# Completing a square for each off-diagonal term: one Ti–Cl σ bond and two lone pairs of TiCl₄

TiCl₄, tetrahedral at the metal. Bond lengths in Å: Ti–Cl4 2.25. We keep 6 electrons in 4 localized RHF/def2-SVP orbitals, and freeze the other 84. Filled in the mean field: 1 = σ(Ti–Cl4), 2 = p(Cl4), 3 = p′(Cl4). Empty: 4 = σ*(Ti–Cl4). Only the repulsion integrals that round to at least 20 millihartree in size are kept, and the mean field of the others is included in h.

H = Σ h_pq E_pq + ½ Σ (pq|rs) (E_pq E_rs − δ_qr E_ps), where E_pq = a†_p↑ a_q↑ + a†_p↓ a_q↓. It is defined by these rounded integrals, in units of 10 millihartree, with h_pq = h_qp and (pq|rs) = (qp|rs) = (rs|pq). Any others are zero.
h11 = −301, h22 = −272, h33 = −272, h44 = −168, h14 = 37
(11|11) = 57, (11|22) = 45, (11|33) = 45, (11|44) = 35, (22|22) = 50, (22|33) = 45, (22|44) = 27, (33|33) = 50, (33|44) = 27, (44|44) = 43
(12|12) = 4, (13|13) = 4, (14|14) = 7, (23|23) = 3
(11|14) = −7, (22|14) = −8, (33|14) = −8, (44|14) = 5

Proved bounds are rounded outwards, the gaps between them come from the printed numbers, and a number after “at most” is rounded up. Means, estimates and other approximate numbers below are rounded one at a time, so a list of them can miss its exact total in the last digit, and one that shows as zero may just be small. The bounds and gains that are used to compare choices come from unrounded coefficients, so a proof with rounded ones can differ from them. Choices that are combined are tuned again together, so their gains do not simply add.

The aim is to bound the lowest energy E with three up and three down electrons from below, by using the Cauchy–Schwarz inequality to trade every term that moves electrons for terms that only count them.

## A trial state

H is small enough to diagonalize numerically, so we use the ground state and its energy to choose a short trial state, allowing up to nine configurations and 30 determinants in all. For an upper bound, mix these configurations, where |↑22↓⟩ means a†_1↑ a†_2↑ a†_2↓ a†_3↑ a†_3↓ a†_4↓ acting on the vacuum, and so on:
φ1 = |2220⟩
φ2 = |0222⟩
φ3 = |↑22↓⟩ − |↓22↑⟩
The determinant |2220⟩ has the energy −2·301 − 2·272 − 2·272 + 57 + 50 + 50 + 4·45 + 4·45 + 4·45 − 2·4 − 2·4 − 2·3 = −1015. By the Slater–Condon rules, the lower triangle of ⟨φi|H + 1015|φj⟩ is
φ1: 0
φ2: 7, 124
φ3: −4, 20, 108
Take ψ = 50 φ1 − 3 φ2 + 2 φ3. Then ⟨ψ|H + 1015|ψ⟩ = −1592 and ⟨ψ|ψ⟩ = 2517, so E ≤ −1015 − 1592/2517 ≤ −1015.63.

## The terms to pay for

Write a1 = a_1↑ and b1 = a_1↓, x1 = a1†a1 and y1 = b1†b1 for their occupations, x1′ = 1 − x1, and so on. Let D be the part of H that is diagonal in these occupations. The ground state can be taken even or odd under reversing all spins. Then a term and its mirror image have the same mean, so we add their coefficients, and we average over each determinant and its mirror image. Measured from −1015, D has the values
|2220⟩ 0, |22↑↓⟩ 25, |2↑2↓⟩ 25, |↑22↓⟩ 47, |2↑↓2⟩ 84, |2202⟩ 89, |2022⟩ 89, |↑2↓2⟩ 98, |↑↓22⟩ 98, |0222⟩ 124

The amplitude of a single hop can depend on the other occupations. Wherever the hop can act, we can rewrite it by using x + x′ = 1 and the fixed numbers of electrons: the x′ add up to 1 and the y′ add up to 1. We choose the form whose pieces will be cheapest, which usually means factors that are rarely 1 in ψ:
a4†a1: 74 − 14 y1 − 16 x2 − 16 y2 − 16 x3 − 16 y3 + 10 y4 becomes 20 y1′ + 22 y2′ + 22 y3′ − 4 y4′

The rest of H is then Σ t (X + X†), with these terms.

| term | X | t | 2t ⟨X⟩ in ψ |
| --- | --- | --- | --- |
| 1 | a1†b2†b1a2 | 4 | 0.00 |
| 2 | a1†b3†b1a3 | 4 | 0.00 |
| 3 | a1†b4†b1a4 | 7 | 0.02 |
| 4 | a2†b2†b1a1 | 4 | 0.00 |
| 5 | a2†b3†b2a3 | 3 | 0.00 |
| 6 | a3†b3†b1a1 | 4 | 0.00 |
| 7 | a3†b3†b2a2 | 3 | 0.00 |
| 8 | a4†b4†b1a1 | 7 | −0.83 |
| 9 | y1′a4†a1 | 20 | −0.10 |
| 10 | y2′a4†a1 | 22 | 0.00 |
| 11 | y3′a4†a1 | 22 | 0.00 |
| 12 | y4′a4†a1 | −4 | −0.32 |

## Choosing how to factor each term

If X = ±A†B, and α and β are positive with αβ ≥ t², then
α A†A + β B†B + t (X + X†) = (αA ± tB)†(αA ± tB)/α + (β − t²/α) B†B ≥ 0.
So the term can be traded for −α A†A − β B†B, which is diagonal. In a state where these two have the means p and q, the best ratio is α/β = q/p, and the trade costs 2|t| √(pq). We want the factoring with the smallest pq, among those with at most two fermion operators in each factor. To estimate p and q, use ψ, adding 0.001 to the probability of every determinant, without normalizing again, so that none is free.

Term 8, a4†b4†b1a1:
(b4a4)†(b1a1): ⟨x4y4⟩ ≈ 0.0126 and ⟨x1y1⟩ ≈ 1.0022, which costs about 1.57
−(b1†a4)†(b4†a1): ⟨x4y1′⟩ ≈ 0.00658 and ⟨x1y4′⟩ ≈ 0.99625, which costs about 1.13
(a1†a4)†(b4†b1): ⟨x1′x4⟩ ≈ 0.0092 and ⟨y1y4′⟩ ≈ 0.9988, which costs about 1.34
(b1†b4)†(a4†a1): ⟨y1′y4⟩ ≈ 0.0092 and ⟨x1x4′⟩ ≈ 0.9988, which costs about 1.34
−(a1†b4)†(a4†b1): ⟨x1′y4⟩ ≈ 0.00658 and ⟨x4′y1⟩ ≈ 0.99625, which costs about 1.13
(a1†b1†)†(a4†b4†): ⟨x1′y1′⟩ ≈ 0.00458 and ⟨x4′y4′⟩ ≈ 0.99425, which costs about 0.94
Take (a1†b1†)†(a4†b4†).

Term 9, y1′a4†a1:
(b1†a4)†(b1†a1): ⟨x4y1′⟩ ≈ 0.0066 and ⟨x1y1′⟩ ≈ 0.0046, which costs about 0.22
−(a1†b1†)†(a4†b1†): ⟨x1′y1′⟩ ≈ 0.0046 and ⟨x4′y1′⟩ ≈ 0.0026, which costs about 0.14
(y1′)†(a4†a1): ⟨y1′⟩ ≈ 0.0092 and ⟨x1x4′⟩ ≈ 0.9988, which costs about 3.83
(a1†a4)†(y1′): ⟨x1′x4⟩ ≈ 0.0092 and ⟨y1′⟩ ≈ 0.0092, which costs about 0.37
Take −(a1†b1†)†(a4†b1†).

Term 10, y2′a4†a1:
(b2†a4)†(b2†a1): ⟨x4y2′⟩ ≈ 0.003 and ⟨x1y2′⟩ ≈ 0.003, which costs about 0.13
−(a1†b2†)†(a4†b2†): ⟨x1′y2′⟩ ≈ 0.001 and ⟨x4′y2′⟩ ≈ 0.001, which costs about 0.04
(y2′)†(a4†a1): ⟨y2′⟩ ≈ 0.004 and ⟨x1x4′⟩ ≈ 0.999, which costs about 2.78
(a1†a4)†(y2′): ⟨x1′x4⟩ ≈ 0.0092 and ⟨y2′⟩ ≈ 0.0040, which costs about 0.27
Take −(a1†b2†)†(a4†b2†).

Term 12, y4′a4†a1:
(b4†a4)†(b4†a1): ⟨x4y4′⟩ ≈ 0.0046 and ⟨x1y4′⟩ ≈ 0.9962, which costs about 0.54
−(a1†b4†)†(a4†b4†): ⟨x1′y4′⟩ ≈ 0.0026 and ⟨x4′y4′⟩ ≈ 0.9942, which costs about 0.41
(y4′)†(a4†a1): ⟨y4′⟩ ≈ 0.999 and ⟨x1x4′⟩ ≈ 0.999, which costs about 7.99
(a1†a4)†(y4′): ⟨x1′x4⟩ ≈ 0.0092 and ⟨y4′⟩ ≈ 0.9988, which costs about 0.77
Take −(a1†b4†)†(a4†b4†).

## Balancing the squares

Factor the other terms by the same rule. The bound will be the lowest value of what is left of D, so no determinant may be lowered too far. Each proof is tuned with a small margin for rounding and a slight preference for small α and β, which can lower its bound a little. With the ratios that suit ψ, |↑22↓⟩ would be left at about −12.5. Shifting the ratios numerically, to make the lowest value as high as possible, gives these.

| term | t | X | α A†A | β B†B | slack in ψ |
| --- | --- | --- | --- | --- | --- |
| 1 | 4 | (a2†b1†)†(a1†b2†) | 4 x2′y1′ | 4 x1′y2′ | 0.00 |
| 2 | 4 | (a3†b1†)†(a1†b3†) | 4 x3′y1′ | 4 x1′y3′ | 0.00 |
| 3 | 7 | (a4†b1†)†(a1†b4†) | 7 x4′y1′ | 7 x1′y4′ | 0.04 |
| 4 | 4 | (a1†b1†)†(a2†b2†) | 0.62 x1′y1′ | 26 x2′y2′ | 0.00 |
| 5 | 3 | (a3†b2†)†(a2†b3†) | 3 x3′y2′ | 3 x2′y3′ | 0.00 |
| 6 | 4 | (a1†b1†)†(a3†b3†) | 0.62 x1′y1′ | 26 x3′y3′ | 0.00 |
| 7 | 3 | (a2†b2†)†(a3†b3†) | 3 x2′y2′ | 3 x3′y3′ | 0.00 |
| 8 | 7 | (a1†b1†)†(a4†b4†) | 103 x1′y1′ | 0.48 x4′y4′ | 0.01 |
| 9 | 20 | −(a1†b1†)†(a4†b1†) | 19.61 x1′y1′ | 20.4 x4′y1′ | 0.01 |
| 10 | 22 | −(a1†b2†)†(a4†b2†) | 22 x1′y2′ | 22 x4′y2′ | 0.00 |
| 11 | 22 | −(a1†b3†)†(a4†b3†) | 22 x1′y3′ | 22 x4′y3′ | 0.00 |
| 12 | −4 | −(a1†b4†)†(a4†b4†) | 60 x1′y4′ | 0.27 x4′y4′ | 0.05 |

What is left of D is
|2220⟩ −0.75, |22↑↓⟩ 14, |2↑2↓⟩ 14, |↑22↓⟩ −0.2, |2↑↓2⟩ 81, |2202⟩ 60, |2022⟩ 60, |↑2↓2⟩ 83, |↑↓22⟩ 83, |0222⟩ 0.15
Its lowest value gives E ≥ −1015 − 0.75 = −1015.75. That is at most 0.12 below the upper bound. The slacks in the table account for 0.11, and determinants that are left above the lowest for 0.00. Rounding accounts for the remaining 0.01.

## Looking for better squares

No ratios can do much better with these squares, because they can't rule out a mixture of determinants with about these probabilities, each including its mirror image, in which the terms lower the energy by as much as the squares allow:
|2220⟩ 0.987, |↑22↓⟩ 0.0085, |2202⟩ 0.0000094, |2022⟩ 0.0000094, |0222⟩ 0.0044
These are rounded, and any under 0.000001 are left out, so they may not add up to exactly 1.

A new square can help only if it rules that mixture out.
- Another factoring can help only if its pq is smaller for the mixture.
- Putting 1 = a†a + aa† between A† and B, for any spin orbital, gives factors with one more fermion operator, which lower fewer determinants.
- A square of two products lets its term lower the energy, whatever its sign in ψ. If the term doesn't really lower the energy, add a third product that cancels the other two on ψ. Its cross terms change other terms' coefficients.

For each term, we scan all the other factorings, and all the ways to insert 1 just once in its present factoring, to find which cost least for the mixture. We also scan the terms' factors for a third product that cancels well. The candidates are the most promising few of each kind, judged by their costs and by the terms' signs in ψ.

With the best unrounded ratios, the squares so far give about −1015.73. Here are the candidates that the scan picks, with costs from the unrounded probabilities, and each with the rise from that when all the ratios are balanced again (computed, not proved).
1. Factor some of term 1 as −(b1†a1)†(b2†a2). Its cost for the mixture goes from 0.00 to 0.00. Rise: 0.00.
2. Factor some of term 2 as −(b1†a1)†(b3†a3). Its cost for the mixture goes from 0.00 to 0.00. Rise: 0.00.
3. Square a4†b1† + a1†b4† − 1.3 a1†b1† for term 3. That term's full cost for the mixture is 0.06, and it contributes 0.02 in ψ. Rise: 0.09.
4. Square a1†b1† − a4†b1† − 0.5 a1†b4† for term 9. That term's full cost for the mixture is 0.17, and it contributes −0.10 in ψ. Rise: 0.08.
We add them in turn, largest rise first, and keep up to four that each gain more than 0.03 plus 6% of the gap to the upper bound, both alone and on top of those already kept. If together they close less than 15% of that gap, we keep none.
Take candidate 3, for a bound of about −1015.64.

We scan again, and try three candidates, but none raises the bound by as much as 0.01 (computed, not proved).

## The improved proof

With |A|² = A†A, subtract
7.5|a4†b1† + a1†b4† − 1.3 a1†b1†|², which takes 7.5 x4′y1′ + 7.5 x1′y4′ + 12.675 x1′y1′ from D
That leaves t = −0.5 for term 3 and t = 0.5 for term 9.

| term | t | X | α A†A | β B†B | slack in ψ |
| --- | --- | --- | --- | --- | --- |
| 1 | 4 | (a2†b1†)†(a1†b2†) | 4 x2′y1′ | 4 x1′y2′ | 0.00 |
| 2 | 4 | (a3†b1†)†(a1†b3†) | 4 x3′y1′ | 4 x1′y3′ | 0.00 |
| 3 | −0.5 | (a4†b1†)†(a1†b4†) | 0.5 x4′y1′ | 0.5 x1′y4′ | 0.00 |
| 4 | 4 | (a1†b1†)†(a2†b2†) | 0.64 x1′y1′ | 25 x2′y2′ | 0.00 |
| 5 | 3 | (a3†b2†)†(a2†b3†) | 3 x3′y2′ | 3 x2′y3′ | 0.00 |
| 6 | 4 | (a1†b1†)†(a3†b3†) | 0.64 x1′y1′ | 25 x3′y3′ | 0.00 |
| 7 | 3 | (a2†b2†)†(a3†b3†) | 3 x2′y2′ | 3 x3′y3′ | 0.00 |
| 8 | 7 | (a1†b1†)†(a4†b4†) | 109 x1′y1′ | 0.45 x4′y4′ | 0.00 |
| 9 | 0.5 | −(a1†b1†)†(a4†b1†) | 0.41 x1′y1′ | 0.62 x4′y1′ | 0.00 |
| 10 | 22 | −(a1†b2†)†(a4†b2†) | 22 x1′y2′ | 22 x4′y2′ | 0.00 |
| 11 | 22 | −(a1†b3†)†(a4†b3†) | 22 x1′y3′ | 22 x4′y3′ | 0.00 |
| 12 | −4 | −(a1†b4†)†(a4†b4†) | 78 x1′y4′ | 0.21 x4′y4′ | 0.01 |

What is left of D is
|2220⟩ −0.66, |22↑↓⟩ 14, |2↑2↓⟩ 14, |↑22↓⟩ −0.31, |2↑↓2⟩ 81, |2202⟩ 61, |2022⟩ 61, |↑2↓2⟩ 83, |↑↓22⟩ 83, |0222⟩ 0.635
Its lowest value gives E ≥ −1015 − 0.66 = −1015.66. That is at most 0.03 below the upper bound. The slacks in the table account for 0.01, the squares of three products for 0.00, and determinants that are left above the lowest for 0.01. Rounding accounts for the remaining 0.01.

## Result

So −1015.66 ≤ E ≤ −1015.63 is proved for this Hamiltonian. The window is 0.03 wide (about 0.30 millihartree), against the 0.63 by which the upper bound lies below the lowest determinant. Diagonalizing in floating point gives E ≈ −1015.64, which isn't part of the proof.

# The same method for the π electrons of nitrosamine with its N1–H5 bond stretched to 1.40 Å

Nitrosamine (H₂N₂O, SMILES NN=O, with its heavy atoms numbered from the left), with its N1–H5 bond stretched from 1.01 to 1.40 Å. Bond lengths in Å: N1–N2 1.31; N2–O 1.22. We keep 4 electrons in 3 localized RHF/6-31G* orbitals, and freeze the other 20. Filled in the mean field: 1 = π(N2–O), 2 = p(N1). Empty: 3 = π*(N1–N2–O). Only the repulsion integrals that round to at least 30 millihartree in size are kept, and the mean field of the others is included in h.

H = Σ h_pq E_pq + ½ Σ (pq|rs) (E_pq E_rs − δ_qr E_ps), where E_pq = a†_p↑ a_q↑ + a†_p↓ a_q↓. It is defined by these rounded integrals, in units of 10 millihartree, with h_pq = h_qp and (pq|rs) = (qp|rs) = (rs|pq). Any others are zero.
h11 = −176, h22 = −169, h33 = −141, h12 = −10, h13 = 4, h23 = 3
(11|11) = 61, (11|22) = 30, (11|33) = 52, (22|22) = 59, (22|33) = 40, (33|33) = 57
(13|13) = 15, (23|23) = 8
(11|13) = 8, (11|23) = −8, (22|13) = −6, (22|23) = 9, (33|13) = −5, (33|23) = −7
(12|13) = −4

The aim is to bound the lowest energy E with two up and two down electrons from below, by using the Cauchy–Schwarz inequality to trade every term that moves electrons for terms that only count them.

## A trial state

H is small enough to diagonalize numerically, so we use the ground state and its energy to choose a short trial state, allowing up to nine configurations and 30 determinants in all. For an upper bound, mix these configurations, where |↑2↓⟩ means a†_1↑ a†_2↑ a†_2↓ a†_3↓ acting on the vacuum, and so on:
φ1 = |220⟩
φ2 = |022⟩
φ3 = |202⟩
φ4 = |↑2↓⟩ − |↓2↑⟩
φ5 = |↑↓2⟩ − |↓↑2⟩
The determinant |220⟩ has the energy −2·176 − 2·169 + 61 + 59 + 4·30 = −450. By the Slater–Condon rules, the lower triangle of ⟨φi|H + 450|φj⟩ is
φ1: 0
φ2: 15, 90
φ3: 8, 0, 112
φ4: 0, −26, 0, 106
φ5: 0, −20, −20, −10, 142
Take ψ = 50 φ1 − 9 φ2 − 4 φ3 − 2 φ4 − 2 φ5. Then ⟨ψ|H + 450|ψ⟩ = −8682 and ⟨ψ|ψ⟩ = 2613, so E ≤ −450 − 8682/2613 ≤ −453.32.

## The terms to pay for

The ground state can be taken even or odd under reversing all spins. Then a term and its mirror image have the same mean, so we add their coefficients, and we average over each determinant and its mirror image. Measured from −450, D has the values
|220⟩ 0, |2↑↓⟩ 38, |↑2↓⟩ 38, |↑↓2⟩ 71, |022⟩ 90, |202⟩ 112

The amplitude of a single hop can depend on the other occupations. Wherever the hop can act, we can rewrite it by using x + x′ = 1 and the fixed numbers of electrons: the x′ add up to 1 and the y′ add up to 1. We choose the form whose pieces will be cheapest, which usually means factors that are rarely 1 in ψ:
a2†a1: −20 becomes −20 y1′ − 20 y2′ − 20 y3′
a3†a1: 8 + 16 y1 − 12 x2 − 12 y2 − 10 y3 becomes −26 y1′ + 2 y2′
a3†a2: 6 − 8 x1 − 16 y1 + 18 y2 − 14 y3 becomes 2 y1′ − 32 y2′

The rest of H is then Σ t (X + X†), with these terms.

| term | X | t | 2t ⟨X⟩ in ψ |
| --- | --- | --- | --- |
| 1 | a1†b3†b1a2 | −8 | −0.02 |
| 2 | a1†b3†b1a3 | 15 | 0.05 |
| 3 | a2†b3†b1a1 | −8 | 0.00 |
| 4 | a2†b3†b2a3 | 8 | 0.00 |
| 5 | a3†b3†b1a1 | 15 | −5.17 |
| 6 | a3†b3†b2a2 | 8 | −1.22 |
| 7 | y1′a2†a1 | −20 | −0.28 |
| 8 | y2′a2†a1 | −20 | −0.12 |
| 9 | y3′a2†a1 | −20 | 0.00 |
| 10 | y1′a3†a1 | −26 | −0.36 |
| 11 | y2′a3†a1 | 2 | 0.00 |
| 12 | y1′a3†a2 | 2 | −0.01 |
| 13 | y2′a3†a2 | −32 | 0.00 |

## Choosing how to factor each term

Term 2, a1†b3†b1a3:
(b3a1)†(b1a3): ⟨x1y3⟩ ≈ 0.0132 and ⟨x3y1⟩ ≈ 0.0132, which costs about 0.40
−(b1†a1)†(b3†a3): ⟨x1y1′⟩ ≈ 0.005 and ⟨x3y3′⟩ ≈ 0.004, which costs about 0.13
(a3†a1)†(b3†b1): ⟨x1x3′⟩ ≈ 0.9613 and ⟨y1y3′⟩ ≈ 0.9613, which costs about 28.84
(b1†b3)†(a1†a3): ⟨y1′y3⟩ ≈ 0.037 and ⟨x1′x3⟩ ≈ 0.037, which costs about 1.11
−(a3†b3)†(a1†b1): ⟨x3′y3⟩ ≈ 0.004 and ⟨x1′y1⟩ ≈ 0.005, which costs about 0.13
(a3†b1†)†(a1†b3†): ⟨x3′y1′⟩ ≈ 0.0025 and ⟨x1′y3′⟩ ≈ 0.0025, which costs about 0.08
Take (a3†b1†)†(a1†b3†).

Term 5, a3†b3†b1a1:
(b3a3)†(b1a1): ⟨x3y3⟩ ≈ 0.0442 and ⟨x1y1⟩ ≈ 0.9669, which costs about 6.20
−(b1†a3)†(b3†a1): ⟨x3y1′⟩ ≈ 0.0345 and ⟨x1y3′⟩ ≈ 0.9588, which costs about 5.46
(a1†a3)†(b3†b1): ⟨x1′x3⟩ ≈ 0.037 and ⟨y1y3′⟩ ≈ 0.961, which costs about 5.66
(b1†b3)†(a3†a1): ⟨y1′y3⟩ ≈ 0.037 and ⟨x1x3′⟩ ≈ 0.961, which costs about 5.66
−(a1†b3)†(a3†b1): ⟨x1′y3⟩ ≈ 0.0345 and ⟨x3′y1⟩ ≈ 0.9588, which costs about 5.46
(a1†b1†)†(a3†b3†): ⟨x1′y1′⟩ ≈ 0.032 and ⟨x3′y3′⟩ ≈ 0.958, which costs about 5.25
Take (a1†b1†)†(a3†b3†).

Term 9, y3′a2†a1:
(b3†a2)†(b3†a1): ⟨x2y3′⟩ ≈ 0.960 and ⟨x1y3′⟩ ≈ 0.959, which costs about 38.38
−(a1†b3†)†(a2†b3†): ⟨x1′y3′⟩ ≈ 0.0025 and ⟨x2′y3′⟩ ≈ 0.0010, which costs about 0.06
(y3′)†(a2†a1): ⟨y3′⟩ ≈ 0.96129 and ⟨x1x2′⟩ ≈ 0.01065, which costs about 4.05
(a1†a2)†(y3′): ⟨x1′x2⟩ ≈ 0.0371 and ⟨y3′⟩ ≈ 0.9613, which costs about 7.55
Take −(a1†b3†)†(a2†b3†).

Term 10, y1′a3†a1:
(b1†a3)†(b1†a1): ⟨x3y1′⟩ ≈ 0.035 and ⟨x1y1′⟩ ≈ 0.005, which costs about 0.69
−(a1†b1†)†(a3†b1†): ⟨x1′y1′⟩ ≈ 0.0320 and ⟨x3′y1′⟩ ≈ 0.0025, which costs about 0.47
(y1′)†(a3†a1): ⟨y1′⟩ ≈ 0.037 and ⟨x1x3′⟩ ≈ 0.961, which costs about 9.81
(a1†a3)†(y1′): ⟨x1′x3⟩ ≈ 0.0371 and ⟨y1′⟩ ≈ 0.0371, which costs about 1.93
Take −(a1†b1†)†(a3†b1†).

## Balancing the squares

Factor the other terms by the same rule. With the ratios that suit ψ, |2↑↓⟩ would be left at about −52.8. Shifting the ratios numerically, to make the lowest value as high as possible, gives these.

| term | t | X | α A†A | β B†B | slack in ψ |
| --- | --- | --- | --- | --- | --- |
| 1 | −8 | (a2†b1†)†(a1†b3†) | 22.9 x2′y1′ | 2.8 x1′y3′ | 0.01 |
| 2 | 15 | (a3†b1†)†(a1†b3†) | 15 x3′y1′ | 15 x1′y3′ | 0.09 |
| 3 | −8 | (a1†b1†)†(a2†b3†) | 4.61 x1′y1′ | 13.9 x2′y3′ | 0.14 |
| 4 | 8 | (a3†b2†)†(a2†b3†) | 8 x3′y2′ | 8 x2′y3′ | 0.00 |
| 5 | 15 | (a1†b1†)†(a3†b3†) | 65.2 x1′y1′ | 3.46 x3′y3′ | 0.17 |
| 6 | 8 | (a2†b2†)†(a3†b3†) | 69.3 x2′y2′ | 0.93 x3′y3′ | 0.09 |
| 7 | −20 | −(a1†b1†)†(a2†b1†) | 5.13 x1′y1′ | 78 x2′y1′ | 0.00 |
| 8 | −20 | −(a1†b2†)†(a2†b2†) | 39.1 x1′y2′ | 10.24 x2′y2′ | 0.00 |
| 9 | −20 | −(a1†b3†)†(a2†b3†) | 15.63 x1′y3′ | 25.6 x2′y3′ | 0.02 |
| 10 | −26 | −(a1†b1†)†(a3†b1†) | 19.1 x1′y1′ | 35.4 x3′y1′ | 0.29 |
| 11 | 2 | −(a1†b2†)†(a3†b2†) | 4.47 x1′y2′ | 0.9 x3′y2′ | 0.01 |
| 12 | 2 | −(a2†b1†)†(a3†b1†) | 5.7 x2′y1′ | 0.71 x3′y1′ | 0.00 |
| 13 | −32 | −(a2†b2†)†(a3†b2†) | 36.5 x2′y2′ | 28.06 x3′y2′ | 0.22 |

What is left of D is
|220⟩ −4.39, |2↑↓⟩ −4.23, |↑2↓⟩ −4.27, |↑↓2⟩ −4.085, |022⟩ −4.04, |202⟩ −4.04
Its lowest value gives E ≥ −450 − 4.39 = −454.39. That is at most 1.07 below the upper bound. The slacks in the table account for 1.04, and determinants that are left above the lowest for 0.01. Rounding accounts for the remaining 0.02.

## Looking for better squares

No ratios can do much better with these squares, because they can't rule out a mixture of determinants with about these probabilities, each including its mirror image, in which the terms lower the energy by as much as the squares allow:
|220⟩ 0.861, |2↑↓⟩ 0.029, |↑2↓⟩ 0.048, |↑↓2⟩ 0.0059, |022⟩ 0.045, |202⟩ 0.011
These are rounded, and any under 0.000001 are left out, so they may not add up to exactly 1.

With the best unrounded ratios, the squares so far give about −454.34. Here are the candidates that the scan picks, with costs from the unrounded probabilities, and each with the rise from that when all the ratios are balanced again (computed, not proved).
1. Square a3†b1† + a1†b3† + 0.44 a1†b1† for term 2. That term's full cost for the mixture is 0.72, and it contributes 0.05 in ψ. Rise: 0.52.
2. Square a1†b3† + a2†b3† + 0.22 a1†b1† for term 9. That term's full cost for the mixture is 0.75, and it contributes 0.00 in ψ. Rise: 0.00.
3. Factor some of term 11 as (b2†a3)†(b2†a1). Its cost for the mixture goes from 0.03 to 0.08. Rise: 0.00.
4. Factor some of term 12 as (a2†a3)†(y1′). Its cost for the mixture goes from 0.03 to 0.18. Rise: 0.00.
5. Square a2†b2† + a3†b2† + 2 a1†b2† for term 13. That term's full cost for the mixture is 0.82, and it contributes 0.00 in ψ. Rise: 0.00.
Take candidate 1, for a bound of about −453.82.

We scan again, and try five candidates, but none adds enough to keep. The best would raise the bound by about 0.01 (computed, not proved).

## The improved proof

With |A|² = A†A, subtract
15|a3†b1† + a1†b3† + 0.44 a1†b1†|², which takes 15 x3′y1′ + 15 x1′y3′ + 2.904 x1′y1′ from D
That leaves t = 0 for term 2 and t = −12.8 for term 10.

| term | t | X | α A†A | β B†B | slack in ψ |
| --- | --- | --- | --- | --- | --- |
| 1 | −8 | (a2†b1†)†(a1†b3†) | 15.7 x2′y1′ | 4.08 x1′y3′ | 0.01 |
| 3 | −8 | (a1†b1†)†(a2†b3†) | 4.19 x1′y1′ | 15.3 x2′y3′ | 0.13 |
| 4 | 8 | (a3†b2†)†(a2†b3†) | 8 x3′y2′ | 8 x2′y3′ | 0.00 |
| 5 | 15 | (a1†b1†)†(a3†b3†) | 75.4 x1′y1′ | 2.99 x3′y3′ | 0.03 |
| 6 | 8 | (a2†b2†)†(a3†b3†) | 75.1 x2′y2′ | 0.86 x3′y3′ | 0.06 |
| 7 | −20 | −(a1†b1†)†(a2†b1†) | 4.91 x1′y1′ | 81.6 x2′y1′ | 0.00 |
| 8 | −20 | −(a1†b2†)†(a2†b2†) | 43.7 x1′y2′ | 9.16 x2′y2′ | 0.00 |
| 9 | −20 | −(a1†b3†)†(a2†b3†) | 21.7 x1′y3′ | 18.44 x2′y3′ | 0.03 |
| 10 | −12.8 | −(a1†b1†)†(a3†b1†) | 6.16 x1′y1′ | 26.6 x3′y1′ | 0.06 |
| 11 | 2 | −(a1†b2†)†(a3†b2†) | 4.26 x1′y2′ | 0.94 x3′y2′ | 0.01 |
| 12 | 2 | −(a2†b1†)†(a3†b1†) | 3.92 x2′y1′ | 1.03 x3′y1′ | 0.00 |
| 13 | −32 | −(a2†b2†)†(a3†b2†) | 31.32 x2′y2′ | 32.7 x3′y2′ | 0.19 |

What is left of D is
|220⟩ −3.85, |2↑↓⟩ −3.69, |↑2↓⟩ −3.705, |↑↓2⟩ −3.59, |022⟩ −3.564, |202⟩ −3.58
Its lowest value gives E ≥ −450 − 3.85 = −453.85. That is at most 0.53 below the upper bound. The slacks in the table account for 0.52, the squares of three products for 0.00, and determinants that are left above the lowest for 0.01.

## Result

So −453.85 ≤ E ≤ −453.32 is proved for this Hamiltonian. The window is 0.53 wide (about 5.3 millihartree), against the 3.32 by which the upper bound lies below the lowest determinant. Diagonalizing in floating point gives E ≈ −453.33, which isn't part of the proof.